A ring of 21 squares around 1/2 of a flux quantum

· A B C D E
F G ○ ○ ○ H
I J ○ K L M
N O P Q R S
T U · · · ·

A flux f = 1/2 threads the hole ○, and the lettered unit squares are field-free, with Neumann walls. Bound the lowest eigenvalue λ₁ of the continuum magnetic Laplacian.

Bounds, including those on the difference between two levels, are rounded outwards (lower ones down, upper ones up). Gaps and that difference come from the printed bounds.

For an upper bound, let ψ have constant modulus, and let its phase change only across the strips from the hole to the outside: B, C, D, H and P of length 1; FG, IJ, KQ and LR of length 2; KLM of length 3. They cross at right angles in K and L, and add like resistors, to Σ1/length = 22/3, so λ₁ ≤ π²/(21×22/3) ≤ 0.0641.

From below, split ψ into its means on the squares and a remainder, which costs at least π². That gives 1/λ₁ ≤ 1/a + 1/π², where a is the lowest level of the squares' graph Laplacian, with the phase π on OP. Less 0.0299, that matrix has these Gaussian pivots:

square | neighbours | diagonal | pivot
A | B G | 1.9701 | 1.970
B | A C | 1.9701 | 1.463
C | B D | 1.9701 | 1.286
D | C E | 1.9701 | 1.193
E | D H | 1.9701 | 1.132
F | G I | 1.9701 | 1.970
G | A F J | 2.9701 | 1.579
H | E M | 1.9701 | 1.061
I | F J N | 2.9701 | 2.295
J | G I O | 2.9701 | 1.552
K | L Q | 1.9701 | 1.970
L | K M R | 2.9701 | 2.463
M | H L S | 2.9701 | 1.605
N | I O T | 2.9701 | 2.314
O | J N P U | 3.9701 | 2.499
P | O Q | 1.9701 | 1.570
Q | K P R | 2.9701 | 1.704
R | L Q S | 2.9701 | 1.545
S | M R | 1.9701 | 0.185
T | N U | 1.9701 | 1.339
U | O T | 1.9701 | 0.00086

All 21 are positive, so a > 0.0299 and λ₁ ≥ 0.0298. On Crouzeix–Raviart triangles of diameter h:

h | edges | Liu's bound | linear Ritz | gap/Ritz | time
1 | 142 | 0.0326 | 0.0387 | 16% | 20 ms
1/2 | 536 | 0.0341 | 0.0366 | 6.8% | 40 ms
1/4 | 2080 | 0.03482 | 0.03578 | 2.7% | 80 ms
1/8 | 8192 | 0.03509 | 0.03548 | 1.1% | 0.4 s

Given Liu's bound on a higher level, Lehmann–Goerisch with quartic elements encloses two.

f | graph bound | given | λ₁ | λ₂ | strips' bound
1/16 | 0.000625 | λ₃ ≥ 0.244 | 0.0007439 to 0.0007441 | 0.1502 to 0.1503 | π²/9856 ≤ 0.00101
1/8 | 0.00248 | λ₃ ≥ 0.256 | 0.002965 to 0.002966 | 0.1389 to 0.1390 | π²/2464 ≤ 0.00401
1/4 | 0.00982 | λ₃ ≥ 0.29 | 0.01166 to 0.01167 | 0.1095 to 0.1096 | π²/616 ≤ 0.0161
3/8 | 0.0210 | λ₃ ≥ 0.321 | 0.02501 to 0.02502 | 0.08163 to 0.08164 | 9π²/2464 ≤ 0.0361
7/16 | 0.0269 | λ₃ ≥ 0.331 | 0.03187 to 0.03189 | 0.07095 to 0.07096 | 7π²/1408 ≤ 0.0491
1/2 | 0.0298 | λ₃ ≥ 0.334 | 0.03527 to 0.03528 | 0.06627 to 0.06628 | π²/154 ≤ 0.0641

At f = 1/2 they avoid crossing by 0.0309 to 0.0311, and the lower quartic state has these probabilities, in percent and uncertified:

  · 3.6 1.8 0.4 0.1 0.6
6.1 5.2   ○   ○   ○ 1.8
6.9 6.6   ○ 5.5 4.6 3.6
7.6 7.4 6.8 5.9 5.1 4.5
8.0 7.9   ·   ·   ·   ·